How much frustration a ferromagnet on the diamond-decorated Union Jack lattice survives, J = (−1, −1, −0.25, −1, J₅)

Spins 1/2 sit on the infinite Union Jack lattice with every bond replaced by a bonded pair of sites, each joined to both its ends. Its 2D cell has 14 sites (A, B, C1 to C4, D1 to D8), and C1(0,1) is C1 shifted by (0,1) cells. Each cell's 30 bonds form five symmetry classes:
class 1, J₁ = −1: A–C1, A–C1(0,1), A–C2, A–C2(1,0), A–C3, A–C3(1,0), A–C4, A–C4(0,1) (making a connected net)
class 2, J₂ = −1: C1–C4, C2–C3 (making dimers)
class 3, J₃ = −0.25: A–D1, A–D2, A–D3, A–D4, A–D5, A–D6(1,1), A–D7(1,1), A–D8 (making eight-arm stars)
class 4, J₄ = −1: B–D1(0,−1), B–D2(0,−1), B–D3(−1,0), B–D4(−1,0), B–D5, B–D6, B–D7, B–D8 (making eight-arm stars)
class 5, J₅ > 0: D1–D2, D3–D4, D5–D8, D6–D7 (making dimers)
H = Σ J Sᵢ·Sⱼ counts each bond once, with ħ = 1. Bound J₅*, the largest J₅ at which the fully polarized state is a ground state.

Bounds are rounded outwards (lower ones down, upper ones up), and a tiny safety margin can shift even round values. Gaps come from the printed bounds.

Let p₁, p₂, p₃, p₄, p₅ average the singlet projector Π = 1/4 − S·S by class. A cell's energy exceeds the polarized state's by 8p₁ + 2p₂ + 2p₃ + 8p₄ − 4J₅p₅. Three spins obey aΠ₁₂ + bΠ₂₃ ≥ Π₁₃/(1/a + 1/b) for a, b > 0, like conductances in series. The path D1–B(0,1)–D2 spans a class-5 bond. Sharing each ferromagnetic coupling among that path's symmetry copies gives 1 to each of its two class-4 bonds. So J₅* ≥ 1/(2 × 1) = 1/2.

To test a magnon, tilt the spins by small angles proportional to u = 0, 0, 0, 0, 0, 0, 1, −1, 0, 0, 0, 0, 0, 0 on A, B, C1, C2, C3, C4, D1, D2, D3, D4, D5, D6, D7, D8 in every cell. A bond's Π is then proportional to (Δu)², and by class Σ(Δu)² is 0, 0, 2 × 1² = 2, 2 × 1² = 2 and 4. So J₅* ≤ (0.25 × 2 + 2)/4 = 5/8 = 0.625.

A search for compact bound states of two, three or four magnons found none that beats one magnon.

Spread the coefficients of 8p₁ + 2p₂ + 2p₃ + 8p₄ − 4J₅p₅ over a cluster to make an operator W, perhaps with added terms whose weights cancel over equivalent places. If W ≥ 0, then summing its symmetry copies shows that no state lies below the polarized one, so J₅* ≥ J₅. Here is one of 6 clusters tried with tuned weights, the best trade-off of bound and simplicity in its size range:
I, a triangle with three of its 15 neighbours: A, D1, D2, B(0,1), C1(0,1), C4(0,1)
The table has the best J₅ at which a search by Newton's method certified each, to 0.001, with the number of free weights in brackets.
cluster | sites | equal weights | tuned weights | added pair terms | added four-site terms | gap relative to 0.625 | seconds
I | 6 | 0.624 | none free | none free | none free | 0.16% | <0.1

At J₅ = 0.62, number the sites of I from 1 to 6 and share out these weights evenly:
Π, class 1, total 8: 8 over 1–5, 1–6
Π, class 2, total 2: 2 over 5–6
Π, class 3, total 2: 2 over 1–2, 1–3
Π, class 4, total 8: 8 over 2–4, 3–4
Π, class 5, total −2.48: −2.48 over 2–3
Interval Cholesky factorization proves W ≥ 0.019 outside the polarized multiplet, where it vanishes, so J₅* ≥ 0.62. The table's 0.624 comes from a separate certificate at that J₅, with equal weights.

The best lower bound is the table's entry for I with equal weights, whose certificate isn't printed. So 0.624 ≤ J₅* ≤ 0.625. The two sides are only 0.001 apart.